Critical couplings of the well r e^(−r²) in two dimensions, from Birman–Schwinger traces

In the continuum in two dimensions, H = −∇² − g v(r) (ħ = 1, mass ½), with v(r) = r e^(−r²). Bound states with |m| = 1 appear at couplings g₁ < g₂ < …. Bound the first two from the sums Tₙ = Σⱼ gⱼ⁻ⁿ, then repeat for |m| = 2 and for |m| = 3.

Bounds are rounded outwards (lower ones down, upper ones up). Percentages come from the printed numbers.

At zero energy the radial function is r f, with f″ + 3f′/r = −g v f and f(0) = 1. It decays when the Jost function D(g) = f(∞) vanishes. Expanding f = Σ(−g)ⁿfₙ gives f₀ = 1 and fₙ₊₁(r) = ∫₀^r s v(s) [1 − (s/r)²] fₙ(s) ds/2, and these nested integrals were enclosed with piecewise Taylor polynomials in 0.3 s. With D = Σ(−g)ⁿdₙ:

d₁ = ∫ r v dr/2 = √π/8 ≈ 0.2215567
d₂ ≈ 0.01341261, d₃ ≈ 0.0003721564, d₄ ≈ 5.899142×10⁻⁶, d₅ ≈ 6.040440×10⁻⁸, d₆ ≈ 4.321855×10⁻¹⁰

Decimals are shown rounded, and later steps use unrounded values. D is the determinant Π(1 − g/gⱼ) of a positive kernel, so T₁ = d₁, T₂ = d₁T₁ − 2d₂, and so on by Newton's identities:

T₂ ≈ 0.04908739 − 0.02682523 ≈ 0.02226216
T₃ ≈ 0.0049323304 − 0.0029716551 + 0.0011164692 ≈ 0.003077145
T₄ ≈ 0.0006817621 − 0.0002985937 + 0.00008245376 − 0.00002359657 ≈ 0.0004420256
T₅ ≈ 0.00006394122, T₆ ≈ 9.262530×10⁻⁶

Positivity means Tₙ^(−1/n) < g₁ < Tₙ₋₁/Tₙ. By Bonferroni's inequalities, the first zero of D cut off at order n is a lower bound for odd n and an upper one for even n. A validated node count gives 6.9005855 < g₁ < 6.9005856, and brackets give each printed bound's relative error, from the middle of that interval.

n | Tₙ^(−1/n) | Tₙ₋₁/Tₙ | zero at order n
1 | 4.51 (35%) | none | 4.51 (35%)
2 | 6.70 (2.9%) | 9.96 (44%) | none
3 | 6.875 (0.37%) | 7.24 (4.9%) | 6.76 (2.0%)
4 | 6.8966 (0.058%) | 6.962 (0.89%) | 6.912 (0.17%)
5 | 6.89991 (0.0098%) | 6.913 (0.18%) | 6.90004 (0.0079%)
6 | 6.90046 (0.0018%) | 6.9033 (0.039%) | 6.900606 (0.00030%)

Four traces also define a 2×2 Ritz problem, (T₁ − gT₂)(T₃ − gT₄) = (T₂ − gT₃)², or g² − 79.19277g + 500.9336 = 0. Its roots G₁ ≈ 6.9323 and G₂ ≈ 72.260 give g₁ ≤ 6.933, 1.9 times closer than T₃/T₄, and g₂ ≤ 72.3. Taking G₂⁻⁴ ≈ 3.67×10⁻⁸ out of T₄ raises that trace's bound from 6.89664 to g₁ ≥ 6.89679, which removes 3.8% of its error. Taking G₁⁻² ≈ 0.020809 out of T₂ gives g₂ ≥ 26.2, which is 18% below the node count's g₂ ≈ 31.838.

For |m| = 2, the kernel is [1 − (s/r)⁴]/4:
d₁ = ∫ r v dr/4 = √π/16 ≈ 0.1107784
d₂ ≈ 0.004424770, d₃ ≈ 0.00009164005, d₄ ≈ 1.161665×10⁻⁶
T₂ ≈ 0.012271846 − 0.008849541 ≈ 0.003422305
T₃ ≈ 0.0003791174 − 0.0004901688 + 0.0002749201 ≈ 0.0001638687
T₄ ≈ 0.000018153109 − 0.000015142916 + 0.000010151735 − 4.646662×10⁻⁶ ≈ 8.515266×10⁻⁶
Then g² − 167.1113g + 2814.005 = 0, so 18.513 ≤ g₁ ≤ 19.00 and, from T₂, 39.1 ≤ g₂ ≤ 148.2.

For |m| = 3, the kernel is [1 − (s/r)⁶]/6:
d₁ = ∫ r v dr/6 = √π/24 ≈ 0.07385224
d₂ ≈ 0.002186791, d₃ ≈ 0.00003584612, d₄ ≈ 3.756949×10⁻⁷
T₂ ≈ 0.005454154 − 0.004373582 ≈ 0.001080572
T₃ ≈ 0.000079802676 − 0.000161499414 + 0.000107538348 ≈ 0.00002584161
T₄ ≈ 1.90846082×10⁻⁶ − 2.36298528×10⁻⁶ + 2.64731609×10⁻⁶ − 1.50277947×10⁻⁶ ≈ 6.900122×10⁻⁷
Then g² − 296.0097g + 9519.826 = 0, so 34.69 ≤ g₁ ≤ 36.8 and, from T₃, 56.1 ≤ g₂ ≤ 260.

In these two cases node counts give g₁ ≈ 18.592 and 35.108, and g₂ ≈ 52.057 and 77.066, so g₂/g₁ goes from 4.61 to 2.80 and 2.20. Bargmann's 1/T₁ now falls short of g₁ by 51% and 61%, and T₂^(−1/2) by 8.1% and 13%. These intervals don't order the second |m| = 1 level and the first |m| = 3 level, which the node count puts at g ≈ 31.838 and 35.108.